Casimir bounds for Fe₈Ni₆ as a 14-site fragment of the square lattice

Sites 1, 3, 4, 5, 10, 11, 12, 14 are Fe³⁺ (s = 5/2); sites 2, 6, 7, 8, 9, 13 are Ni²⁺ (s = 1). H = Σ J Sᵢ·Sⱼ over 18 bonds (model values, cm⁻¹):
J = 40 on 1–2, 2–3, 2–5, 4–6, 5–7, 8–10, 9–11, 11–13, 12–13, 13–14
J = 20 on 1–4, 4–5, 10–11, 10–12
J = 12 on 6–7, 6–8, 7–9, 8–9
Bound E₀, the lowest of its 1.2×10⁹ energies, by splitting H into solvable pieces.

Bounds, including those in the coupled state's steps, are rounded outwards (lower ones down, upper ones up). Gaps, the slack and its shares come from the printed numbers.

If H is a sum of pieces, E₀ is at least the sum of their lowest eigenvalues. S(A) sums the spins on the sites A, so S(A)² = Σ s(s+1) + 2Σ Sᵢ·Sⱼ. Two such spins of sizes a and b, coupled to c (written a ⊗ b → c), have S(A)·S(B) = [c(c+1) − a(a+1) − b(b+1)]/2. Images are under (1 12)(2 13)(3 14)(4 10)(5 11)(6 8)(7 9).

Minimizing each bond, E₀ ≥ −10×40×1×(5/2 + 1) − 4×20×(5/2)×(5/2 + 1) − 4×12×1×(1 + 1) = −2196. That would need S₄·S(1,5,6) = −2×8.75 − 3.5 = −21, below its minimum −17.5.

A star is a site with some of its neighbours. A linear program shares the couplings among stars:
  40 S₂·S(1,3,5) ≥ −40×1×(15/2 + 1) = −340; likewise S₁₃·S(11,12,14)
  20 S₄·S(1,5,6) ≥ −20×(5/2)×(6 + 1) = −350; likewise S₁₀·S(8,11,12)
  6 S₆·S(4,7,8) ≥ −6×1×(9/2 + 1) = −33; likewise S₈·S(6,9,10)
  6 S₇·S(5,6,9) ≥ −6×1×(9/2 + 1) = −33; likewise S₉·S(7,8,11)
  14 S₄·S₆ ≥ −14×1×(5/2 + 1) = −49; likewise S₈·S₁₀
  34 S₅·S₇ ≥ −34×1×(5/2 + 1) = −119; likewise S₉·S₁₁
Pairs in several pieces get their full J: 20 + 14 + 6 = 40 on 4–6; 34 + 6 = 40 on 5–7; 2×6 = 12 on 6–7, 6–8, 7–9 (and pairs equivalent by symmetry). So E₀ ≥ −2×340 − 2×350 − 2×33 − 2×33 − 2×49 − 2×119 = −1848. Bicliques such as S(1,5)·S(2,4) gain nothing.

Any state's mean energy bounds E₀ from above. A collinear state with 2, 4, 7, 8, 11, 12, 14 down satisfies every bond and gives −4×125 − 10×100 − 4×12 = −1548. In a coupled state Sᵢ acts as gᵢS(A) (projection theorem), with g = 1 at first. Joining A to B adds the energy K times the product S(A)·S(B), where K = Σ J gᵢgⱼ over the bonds between them:
  Align S(1,3,5) to 15/2: g = 1/3.
  Align S(4,7) to 7/2: g = 2/7 for s = 1 and 5/7 for s = 5/2.
  Align S(11,14) to 5: g = 1/2.
  S(1,3,5) with S₂, 15/2 ⊗ 1 → 13/2: product (48.75 − 63.75 − 2)/2 = −8.5, K = 3×40×(1/3) = 40, energy −340; g scales by (63.75 − 8.5)/48.75 = 17/15 and −2/15.
  S₉ with S(11,14), 1 ⊗ 5 → 4: product (20 − 2 − 30)/2 = −6, K = 40×(1/2) = 20, energy −120; g scales by (2 − 6)/20 = −1/5 and 6/5.
  S(1,2,3,5) with S₆, 13/2 ⊗ 1 → 15/2: product (63.75 − 48.75 − 2)/2 = 6.5, K = 0, energy 0; g scales by (48.75 + 6.5)/63.75 = 13/15 and 2/15.
  S(9,11,14) with S₁₂, 4 ⊗ 5/2 → 13/2: product (48.75 − 20 − 8.75)/2 = 10, K = 0, energy 0; g scales by (20 + 10)/48.75 = 8/13 and 5/13.
  S(1,2,3,5,6) with S(4,7), 15/2 ⊗ 7/2 → 4: product (20 − 63.75 − 15.75)/2 = −29.75, K = 2×20×(221/675)×(5/7) + 40×(2/7)×(221/675) + 40×(2/15)×(5/7) + 12×(2/15)×(2/7) = 2344/135, energy < −516.54; g scales by (63.75 − 29.75)/20 = 17/10 and −7/10.
  S(1…7) with S₁₀, 4 ⊗ 5/2 → 13/2: product (48.75 − 20 − 8.75)/2 = 10, K = 0, energy 0; g scales by (20 + 10)/48.75 = 8/13 and 5/13.
  S(9,11,12,14) with S₁₃, 13/2 ⊗ 1 → 11/2: product (35.75 − 48.75 − 2)/2 = −7.5, K = 2×40×(24/65) + 40×(5/13) = 584/13, energy −4380/13; g scales by (48.75 − 7.5)/35.75 = 15/13 and −2/13.
  S₈ with S(9,11,12,13,14), 1 ⊗ 11/2 → 13/2: product (48.75 − 2 − 35.75)/2 = 5.5, K = 12×(−24/169) = −288/169, energy −1584/169; g scales by (2 + 5.5)/48.75 = 2/13 and 11/13.
  S(1…7,10) with S(8,9,11,12,13,14), 13/2 ⊗ 13/2 → 0: product (0 − 48.75 − 48.75)/2 = −48.75, K = 12×(136/975)×(2/13) + 12×(−8/65)×(−264/2197) + 40×(2/13)×(5/13) + 20×(792/2197)×(5/13) + 20×(825/2197)×(5/13) > 8.4634, energy < −412.59.
So E₀ ≤ −340 − 120 − 516.54 − 4380/13 − 1584/169 − 412.59 < −1735.4, with S = 0.

method | certified E₀ | relative gap to −1787.0
18 bonds | ≥ −2196.0 | 23%
+ 42 stars | ≥ −1848.0 | 3.4%
+ 5 bicliques | ≥ −1848.0 | 3.4%
+ mixtures of S(A)², S(B)², S(A)·S(B) on pairs, ≤ 6 connected sites, stars or bicliques (0.4 s) | ≥ −1848.0 | 3.4%
SDP, ⟨O†O⟩ ≥ 0 for O linear in the spins (49 moments, <0.1 s) | ≥ −2469.4 | 38%
SDP, O quadratic (2177 moments, 5 s) | ≥ −1789.4 | 0.13%
collinear | ≤ −1548.0 | 13%
coupled | ≤ −1735.4 | 2.9%
matrix-product state (80 multiplets kept, S = 0, 1 s) | ≤ −1787.0 | 0

Uncertified ⟨Sᵢ·Sⱼ⟩, averaged over images, in the matrix-product state (coupled state in brackets): −2.82 (−2.86) on 1–2, −7.15 (−7.00) on 1–4, −2.82 (−2.80) on 2–3, −2.72 (−2.80) on 2–5, −6.84 (−6.86) on 4–5, −3.17 (−2.86) on 4–6, −3.27 (−2.89) on 5–7, −0.99 (−0.96) on 6–7, −0.89 (−1.05) on 6–8, −0.80 (−0.72) on 7–9. The last split's slack, −1787 + 1848 = 61, divides among its pieces by how far their means in that state (from unrounded correlations) exceed their minima:
piece | mean | minimum | share with images
34 S₅·S₇ | −111.0 | −119 | 26%
20 S₄·S(1,5,6) | −343.2 | −350 | 22%
40 S₂·S(1,3,5) | −334.2 | −340 | 19%
14 S₄·S₆ | −44.4 | −49 | 15%
6 S₆·S(4,7,8) | −30.3 | −33 | 9%
6 S₇·S(5,6,9) | −30.3 | −33 | 9%